Smearing bounds for an electron gas in three bands

Point charges Z fill space on a rigid background of charge density −3/(4πr_s³), with Coulomb forces, in Hartree units. We bound the ground-state energy per particle, ε, at r_s = 0.15, 0.8, 10 and 20.

Species | Fixed share | Z | Principal masses | Statistics
A | 0.7 | 1 | 1, 1, 5 | Fermi, four flavours
B | 0.1 | 1 | 2, 2, 40 | Fermi, six flavours
C | 0.2 | 1 | 8 | Fermi, six flavours

Bounds are rounded outwards (lower ones down, upper ones up), and each species' trial energy is rounded up. Gaps come from the printed numbers.

Following Lieb and Narnhofer, smear each charge over a radius R, with a share Q(y) of it within yR. By Newton's theorem that lowers the repulsion, and with the self-energies Z²α/R added the electrostatic energy is positive. Here α = (1 + ∫₀¹Q²/y² dy)/2. The background costs ZβR²/(2r_s³) more, with β = ∫₀¹y² dQ. The best R = r_s∛(Zα/β) bounds the potential energy by −cZ^(5/3)/r_s, where c = (3/2)∛(α²β).

(a) The density ∝ y(1 + y³)(1 − y⁴) has Q = (154/109)y⁴ + (88/109)y⁷ − (77/109)y⁸ − (56/109)y¹¹, so Q²/y² = (23716/11881)y⁶ + (27104/11881)y⁹ − (23716/11881)y¹⁰ + (7744/11881)y¹² − (30800/11881)y¹³ + (5929/11881)y¹⁴ − (9856/11881)y¹⁶ + (8624/11881)y¹⁷ + (3136/11881)y²⁰. Then 2α = 1 + 3388/11881 + 13552/59405 − 2156/11881 + 7744/154453 − 2200/11881 + 5929/178215 − 9856/201977 + 4312/106929 + 448/35643 = 29164784/23631309, and β = 308/327 + 616/981 − 308/545 − 616/1417 = 36344/63765. So ∛(α/β) = 1.027 and c ≤ 0.9015.

(b) The density ∝ y²(1 + 4y²)(1 − y²)² has Q = (693/248)y⁵ + (495/124)y⁷ − (2695/248)y⁹ + (315/62)y¹¹, so Q²/y² = (480249/61504)y⁸ + (343035/15376)y¹⁰ − (1377585/30752)y¹² − (897435/15376)y¹⁴ + (9757825/61504)y¹⁶ − (848925/7688)y¹⁸ + (99225/3844)y²⁰. Then 2α = 1 + 53361/61504 + 31185/15376 − 1377585/399776 − 59829/15376 + 9757825/1045568 − 848925/146072 + 4725/3844 = 5281584/4035239, and β = 495/248 + 385/124 − 2205/248 + 3465/806 = 205/403. So ∛(α/β) = 1.088 and c ≤ 0.9026.

(c) The density ∝ y²(1 + 4y) has Q = (3/13)y⁵ + (10/13)y⁶, so Q²/y² = (9/169)y⁸ + (60/169)y⁹ + (100/169)y¹⁰. Then 2α = 1 + 1/169 + 6/169 + 100/1859 = 2036/1859, and β = 15/91 + 15/26 = 135/182. So ∛(α/β) = 0.9038 and c ≤ 0.9089.

The uniform ball has α = β = 3/5 and c = 9/10, the best of these. Ideal Fermi seas, with the masses' geometric mean, bound the kinetic energy by (0.7 × 0.32092 + 0.1 × 0.021081 + 0.2 × 0.022709)/r_s² = 0.23129/r_s². From above, fermions take the best of a Fermi sea, a polarized one and a polarized determinant of Gaussians on a bcc lattice. The species are either mixed but independent, or apart in neutral domains, and the table has each one's energy per particle.

r_s | 0.15 | 0.8 | 10 | 20
ε ≥, (a) | 4.269 | −0.766 | −0.08784 | −0.04450
ε ≥, (b) | 4.262 | −0.767 | −0.08795 | −0.04456
ε ≥, (c) | 4.220 | −0.775 | −0.08858 | −0.04487
ε ≥, uniform balls | 4.279 | −0.764 | −0.08769 | −0.04443
A mixed | 12.226 (sea) | 0.120 (sea) | −0.04576 (crystal) | −0.02777 (crystal)
B mixed | 0.114 (sea) | −0.171 (polarized) | −0.03281 (crystal) | −0.01769 (crystal)
C mixed | −0.229 (sea) | −0.326 (crystal) | −0.04489 (crystal) | −0.02354 (crystal)
ε ≤, mixed | 8.524 | 0.002 | −0.04429 | −0.02591
A apart | 15.798 (sea) | 0.206 (sea) | −0.04912 (crystal) | −0.03042 (crystal)
B apart | 2.575 (sea) | −0.179 (sea) | −0.06189 (crystal) | −0.03498 (crystal)
C apart | 0.834 (sea) | −0.378 (polarized) | −0.07279 (crystal) | −0.03884 (crystal)
ε ≤, apart | 11.483 | 0.051 | −0.05513 | −0.03256
best gap/(0.9/r_s) | 71% | 68% | 36% | 26%